A band-filling lower bound for the infinite-U Hubbard model on the simple cubic lattice at n = 3/8

Spin-½ electrons move on an infinite three-dimensional lattice, and the operators c are projected so that no site is doubly occupied. The bond vectors, in the lattice basis, are (1,0,0), (0,1,0), (0,0,1). Each site has six bonds.

  H = −Σ_bonds t T_ij,

with T_ij = Σ_σ (c†_iσ c_jσ + h.c.) and n_i = n_i↑ + n_i↓. Here t = 1. There are n = 3/8 electrons per site, and e is the ground-state energy per site. How well does Pauli's principle for the projected operators bound e?

Bounds are rounded outwards (lower ones down, upper ones up), and a tiny safety margin can shift even round values. Gaps and percentages come from the printed numbers.

All sites are equivalent, so a ground state averaged over lattice symmetries and spin rotations has ⟨n_iσ⟩ = 3/16. The projected operators obey {c_iσ, c†_jσ} = δ_ij (1 − n_i,−σ), so a level ε of the hopping matrix holds at most 13/16 of an electron of each spin. For any μ,
  e ≥ 0.375μ + 2 avg f(ε), with f = min(0, τ) and τ = (13/16)(ε − μ),
where avg is the mean over the levels.

The band is ε = −2 cos k₁ − 2 cos k₂ − 2 cos k₃. Let w sum the products of t over the walks of j steps from the origin to each site. By j:
    1: 1 on (−1,0,0), (0,−1,0), (0,0,−1), (0,0,1), (0,1,0), (1,0,0). Σw² = 6.
    2: 6 on (0,0,0); 2 on (−1,−1,0), (−1,0,−1), (−1,0,1), (−1,1,0), (0,−1,−1), (0,−1,1), (0,1,−1), (0,1,1), (1,−1,0), (1,0,−1), (1,0,1), (1,1,0); 1 on (−2,0,0), (0,−2,0), (0,0,−2), (0,0,2), (0,2,0), (2,0,0). Σw² = 90.
    3: 15 on 6 sites; 6 on 8 sites; 3 on 24 sites; 1 on 6 sites. Σw² = 1860.
    4: 90 on (0,0,0); 48 on 12 sites; 28 on 6 sites; 12 on 24 sites; 6 on 12 sites; 4 on 24 sites; 1 on 6 sites. Σw² = 44730.
    5: 310 on 6 sites; 180 on 8 sites; 110 on 24 sites; 45 on 6 sites; 30 on 24 sites; 20 on 24 sites; 10 on 24 sites; 5 on 24 sites; 1 on 6 sites. Σw² = 1172556.
    6: 1860 on (0,0,0); 1200 on 12 sites; 795 on 6 sites; 480 on 24 sites; 300 on 12 sites; 210 on 24 sites; 90 on 8 sites; 66 on 6 sites; 60 on 48 sites; 30 on 24 sites; 20 on 12 sites; 15 on 24 sites; 6 on 24 sites; 1 on 6 sites. Σw² = 32496156.
The moment M_j = avg ε^j is (−1)^j w at the start, and M_2j = Σw². So M_2 = 6, M_4 = 90, M_6 = 1860 and M_8 = 44730, and odd ones vanish.

A site's |t| add up to 6, so x = ε/6 lies in [−1, 1], and any polynomial p(x) ≤ f there gives a bound. It suffices that p ≤ 0 and p ≤ τ, which exact root isolation confirms. The mean of x^j is M_j/6^j, shown rounded where it is long.
  μ = −1.6: τ = 0.8125ε + 1.3, p = −2.499x² + 1.104x − 0.123, and −0.6 + 2(−0.123 − 2.499 × 1/6) gives e ≥ −1.6790.
  μ = −2.4: τ = 0.8125ε + 1.95, p = −1.465x⁴ + 2.101x³ − 0.831x² + 0.056x − 0.002, and −0.9 + 2(−0.002 − 0.831 × 1/6 − 1.465 × 5/72) gives e ≥ −1.3845.
  μ = −2.1: τ = 0.8125ε + 1.70625, p = 2.594x⁶ − 2.03x⁵ − 3.337x⁴ + 3.644x³ − 0.841x² − 0.029x − 0.002, and −0.7875 + 2(−0.002 − 0.841 × 1/6 − 3.337 × 5/72 + 2.594 × 0.039866) gives e ≥ −1.3285.
For the last, with each entry rounded from its exact value:
ε | τ | f | p
−6 | −3.169 | −3.169 | −3.171
−4.5 | −1.950 | −1.950 | −2.103
−3 | −0.731 | −0.731 | −0.758
−1.5 | 0.488 | 0 | −0.115
0 | 1.706 | 0 | −0.002
1.5 | 2.925 | 0 | −0.019
3 | 4.144 | 0 | −0.003
4.5 | 5.363 | 0 | −0.035
6 | 6.581 | 0 | −0.001

Upper bounds come from trial states. Uncorrelated sites, filled at random, have energy 0. A Fermi sea with one fixed spin direction on each site (a net spin of 0.19 per site) gives e ≤ −0.9466. Separate rods holding 2/3 of the bonds, in matrix-product states of bond dimension 50, give e ≤ −0.8280. A gap is the distance from a lower bound to −0.9466, relative to the energy 0.9466 gained over the uncorrelated sites.

Higher degrees use longer walks:
highest degree allowed | μ | lower bound | gap | seconds
2 | −1.6 | −1.6790 | 77% | 0.1
4 | −2.4 | −1.3845 | 46% | 0.1
6 | −2.1 | −1.3285 | 40% | 0.1
8 | −1.94 | −1.2877 | 36% | 0.2
12 | −2.03 | −1.2617 | 33% | 0.2
16 | −1.92 | −1.2433 | 31% | 0.3
24 | −1.91 | −1.2307 | 30% | 0.5

Without the projection, the degree-24 bound on the free band is −1.3359, a gap of 41%. The table's last row closes 27% of that.

Anderson's bound instead spreads one cell of H − μN over equivalent terms of an operator h on the sites 001 010 011 012 021 111, numbered from 1, and takes its lowest level over all particle numbers. Sites are named by position, so 100 is the site at (1,0,0). The best weights, at μ = −0.23, round to
  h = −3(T_13 + T_23 + T_34 + T_35 + T_36)/5 − 0.53(n_1 + n_2 + n_4 + n_5 + n_6)/5 + 0.76 n_3.
With 0, 1, 2, … electrons the lowest levels are about 0.00, −1.08, −1.530, −1.530, −1.523, −1.507, 0.23. The proved minimum gives e ≥ −1.5305 − 0.23 × 0.375 ≥ −1.6168. Keeping more decimals of the minimum gives −1.6167.
Below, n varies, and new upper bounds are from mean-field states.
n | no projection | degree 24 | cluster | upper bound
1/8 | −0.5902 | −0.5836 | −0.7501 | −0.5017
1/4 | −1.0147 | −0.9753 | −1.3181 | −0.7827
3/8 | −1.3359 | −1.2307 | −1.6167 | −0.9466
1/2 | −1.5856 | −1.3724 | −1.5875 | −1.0014
3/4 | −1.9156 | −1.2217 | −1.2177 | −0.7827
7/8 | −1.9984 | −0.8334 | −0.7501 | −0.5017
The cluster beats the degree-24 bound at n = 3/4 and 7/8.

Result: −1.2307 ≤ e ≤ −0.9466, a gap of 30%. The lower bound comes from band filling at degree 24, by a separate certificate that is not shown.